Handy–Bessis bounds for the well x⁶ − x³ + x

A particle on the whole line has H = ½p² + V, with V = x⁶ − x³ + x and ħ = m = 1. Bound the lowest level, E₀.

Bounds, including derived ones, are rounded outwards (lower ones down, upper ones up). Widths come from the printed numbers.

The lowest state has no node, so μₜ = ∫xᵗψ dx are the moments of a positive measure. For a test function h, (H − E)h = R with
  R = −0.5h″ + (x⁶ − x³ + x − E)h.
At E = E₀, ∫Rψ dx = 0. Taking h = xᵗ gives
  μₜ₊₆ − μₜ₊₃ + μₜ₊₁ − Eμₜ − 0.5t(t − 1)μₜ₋₂ = 0
With μ₀ = 1, in terms of E, μ₁, μ₂, μ₃, μ₄ and μ₅,
  μ₆ = E − μ₁ + μ₃
  μ₇ = Eμ₁ − μ₂ + μ₄
  μ₈ = 1 + Eμ₂ − μ₃ + μ₅
  μ₉ = E + 2μ₁ + μ₃ + Eμ₃ − μ₄

Their Hankel matrix must be positive. For instance,
  μ₄μ₆ − μ₅² = Eμ₄ − μ₁μ₄ + μ₃μ₄ − μ₅² ≥ 0
  μ₆μ₈ − μ₇² = E − μ₁ + E²μ₂ + μ₃ − Eμ₃ + Eμ₅ − E²μ₁² + Eμ₁μ₂ + μ₁μ₃ − 2Eμ₁μ₄ − μ₁μ₅ − μ₂² + Eμ₂μ₃ + 2μ₂μ₄ − μ₃² + μ₃μ₅ − μ₄² ≥ 0
Where that fails, some h has R > 0, which the integral above forbids at E₀. At E = 0,
  h = x⁴ − 7x² + 15
  h″ = 12x² − 14
  R = x¹⁰ − 7x⁸ − x⁷ + 15x⁶ + 8x⁵ − 22x³ − 6x² + 15x + 7
R is positive, with minimum 0.55 at x ≈ −0.570. As h > 0 too, the local energy E + R/h exceeds E, and E₀ > 0 (Barta).
At E = 1.1,
  h = x⁶ − 10x⁴ + 40x² − 2x − 47
  h″ = 30x⁴ − 120x² + 80
  R = x¹² − 10x¹⁰ − x⁹ + 40x⁸ + 9x⁷ − 48.1x⁶ − 50x⁵ − 2x⁴ + 87x³ + 14x² − 44.8x + 11.7
R is positive, with minimum 0.86 at x ≈ 0.407. Here h changes sign at x ≈ −1.31 and 1.47. Kept only where h < 0, so that hR < 0, the test function is a trial state of energy below E, so E₀ < 1.1.
The table has the best bounds found as more moments are used, each with an exactly checked h. Diagonalization guides the search for E. The interval's width is relative to the first excitation energy, E₁ − E₀ ≈ 1.93.

moments up to | matrix size | E₀ | width | seconds
x⁶ | 4 | ≥ −0.36 | — | 0.02
x⁸ | 5 | ≥ −0.36 | — | 0.02
x¹⁰ | 6 | ≥ 0.25 | — | 0.02
x¹² | 7 | [0.49, 0.99] | 0.26 | 0.03
x¹⁴ | 8 | [0.53, 0.692] | 0.084 | 0.04
x¹⁶ | 9 | [0.640, 0.681] | 0.021 | 0.05
x²⁰ | 11 | [0.649, 0.6585] | 0.0049 | 0.08
x²⁴ | 13 | [0.6564, 0.6582] | 9.3×10⁻⁴ | 0.1
x²⁸ | 15 | [0.65685, 0.65700] | 7.8×10⁻⁵ | 0.2
x³² | 17 | [0.656910, 0.6569321] | 1.1×10⁻⁵ | 0.2
x⁴⁰ | 21 | [0.65692816, 0.65692858] | 2.2×10⁻⁷ | 0.4

Any positive factor may multiply both the measure and the test function, which changes the recursion. With moments up to x¹⁴, and factors scaled to the diagonalized state's size:

factor | E₀ | width
exp(−0.4x²) | [0.623, 0.695] | 0.037
exp(−x²) | [0.648, 0.72] | 0.037
exp(−2x²) | [0.612, 0.665] | 0.027
exp(−0.3x⁴) | [0.627, 0.72] | 0.048
exp(−0.7x⁴) | ≤ 0.690 | —
exp(−2x⁴) | ≤ 0.86 | —

With the factor exp(−2x²),
  R = −0.5h″ + 4xh′ + (x⁶ − x³ − 8x² + x + 2 − E)h
  μₜ₊₆ − μₜ₊₃ − 8μₜ₊₂ + μₜ₊₁ + [2(2t + 1) − E]μₜ − 0.5t(t − 1)μₜ₋₂ = 0
At E = 0.6,
  h = x⁸ + 30x⁶ + 30x⁵ + 500x⁴ − 140x³ + 800x² − 178x + 590
  h′ = 8x⁷ + 180x⁵ + 150x⁴ + 2000x³ − 420x² + 1600x − 178
  h″ = 56x⁶ + 900x⁴ + 600x³ + 6000x² − 840x + 1600
  R = x¹⁴ + 30x¹² + 29x¹¹ + 492x¹⁰ − 169x⁹ + 563.4x⁸ − 888x⁷ − 2506x⁶ + 1462x⁵ + 1888x⁴ − 542x³ − 378x² + 48.8x + 26
R is positive, with minimum 2.0 at x ≈ −0.315. Also h > 0, so E₀ > 0.6.
At E = 0.668,
  h = x⁸ − 0.4x⁷ − 1.1x⁶ − 4.2x⁴ + 1.28x³ − 8.4x² + 1.9x − 6.28
  h′ = 8x⁷ − 2.8x⁶ − 6.6x⁵ − 16.8x³ + 3.84x² − 16.8x + 1.9
  h″ = 56x⁶ − 16.8x⁵ − 33x⁴ − 50.4x² + 7.68x − 16.8
  R = x¹⁴ − 0.4x¹³ − 1.1x¹² − x¹¹ − 11.8x¹⁰ + 6.58x⁹ + 33.332x⁸ − 6.7328x⁷ − 29.8252x⁶ + 2.36x⁵ + 10.2856x⁴ − 0.25504x³ − 1.0488x² + 0.0108x + 0.03504
R is positive, with minimum 0.0019 at x ≈ −0.265. Here h changes sign at x ≈ −1.77 and 1.89, so E₀ < 0.668.

moments up to | E₀ with this factor | width | seconds
x⁶ | ≥ −7.65 | — | 0.02
x⁸ | [−0.93, 2.24] | 1.6 | 0.03
x¹⁰ | [0.58, 1.13] | 0.28 | 0.04
x¹² | [0.608, 0.76] | 0.079 | 0.04
x¹⁴ | [0.612, 0.665] | 0.027 | 0.05
x¹⁶ | [0.644, 0.663] | 0.0098 | 0.06
x²⁰ | [0.6563, 0.6582] | 9.8×10⁻⁴ | 0.09
x²⁴ | [0.65680, 0.65699] | 9.8×10⁻⁵ | 0.1
x²⁸ | [0.656922, 0.656940] | 9.3×10⁻⁶ | 0.2
x³² | [0.6569274, 0.6569291] | 8.8×10⁻⁷ | 0.2
x⁴⁰ | [0.65692839, 0.65692842] | 1.6×10⁻⁸ | 0.5

E₀ is concave in the coefficient of x⁶ in V, with slope ⟨x⁶⟩. The same method gives E₀ ≥ 0.6392772 at 0.9 and E₀ ≥ 0.6733167 at 1.1. The chords to E₀ ≤ 0.65692842 at 1 put ⟨x⁶⟩ in [0.163, 0.177], and diagonalization gives 0.170.

Perturbation theory about the oscillator 2x², whose lowest state is exp(−x²), multiplies that state by 1 + h₁ + h₂ + …, with
  h₁ = (−48x + 51x² + 32x³ − 30x⁴ − 16x⁶)/192
  h₂ = (−262080x + 576765x² − 231840x³ + 307335x⁴ + 69888x⁵ + 137060x⁶ − 59520x⁷ + 70140x⁸ − 35840x⁹ + 49728x¹⁰ + 8960x¹²)/2580480
Its partial sums, of the terms as rounded, compare with the best bounds on E₀ as follows.

order | energy term | sum | (sum − nearer bound)/(E₁ − E₀)
0 and 1 | 47/64 ≈ 0.7344 | 0.7344 | 0.040
2 | −1831/8192 ≈ −0.2235 | 0.5109 | −0.076
3 | ≈ 1.2900 | 1.8009 | 0.59
4 | ≈ −15.4535 | −13.6526 | −7.4
5 | ≈ 285.0236 | 271.3710 | 140

Let E* be the lowest level for V = x⁶ − x³ + 0.5x. With test functions exp(−2x²) h,
  R = −0.5h″ + 4xh′ + (x⁶ − x³ − 8x² + 0.5x + 2 − E)h
  μₜ₊₆ − μₜ₊₃ − 8μₜ₊₂ + 0.5μₜ₊₁ + [2(2t + 1) − E]μₜ − 0.5t(t − 1)μₜ₋₂ = 0
  μ₆ = −2 + E − 0.5μ₁ + 8μ₂ + μ₃
  μ₇ = −6μ₁ + Eμ₁ − 0.5μ₂ + 8μ₃ + μ₄
  μ₈ = 1 − 10μ₂ + Eμ₂ − 0.5μ₃ + 8μ₄ + μ₅
At E = 0.6,
  h = x⁶ + 5x⁵ + 20x⁴ + 4x³ + 30x² + 0.2x + 21.9
  h′ = 6x⁵ + 25x⁴ + 80x³ + 12x² + 60x + 0.2
  h″ = 30x⁴ + 100x³ + 240x² + 24x + 60
  R = x¹² + 5x¹¹ + 20x¹⁰ + 3x⁹ + 17x⁸ − 59.3x⁷ − 114.2x⁶ + 55x⁵ + 94.8x⁴ − 4.9x³ − 13.1x² + 0.03x + 0.66
R is positive, with minimum 0.15 at x ≈ 0.276. Also h > 0, so E* > 0.6.
At E = 0.8,
  h = x⁶ − 2.4x⁴ − 0.1x³ − 4x² + 0.3x − 3.32
  h′ = 6x⁵ − 9.6x³ − 0.3x² − 8x + 0.3
  h″ = 30x⁴ − 28.8x² − 0.6x − 8
  R = x¹² − 2.4x¹⁰ − 1.1x⁹ − 12x⁸ + 3.2x⁷ + 41.18x⁶ + 3.6x⁵ − 24.63x⁴ − 2.4x³ + 4.31x² + 0.2x + 0.016
R is positive, with minimum 0.014 at x ≈ −0.0229. Here h changes sign at x ≈ ±1.93, so E* < 0.8.
Moments up to x⁴⁰ put E* in [0.67114864, 0.67114868], and E* − E₀ in [0.01422022, 0.01422029].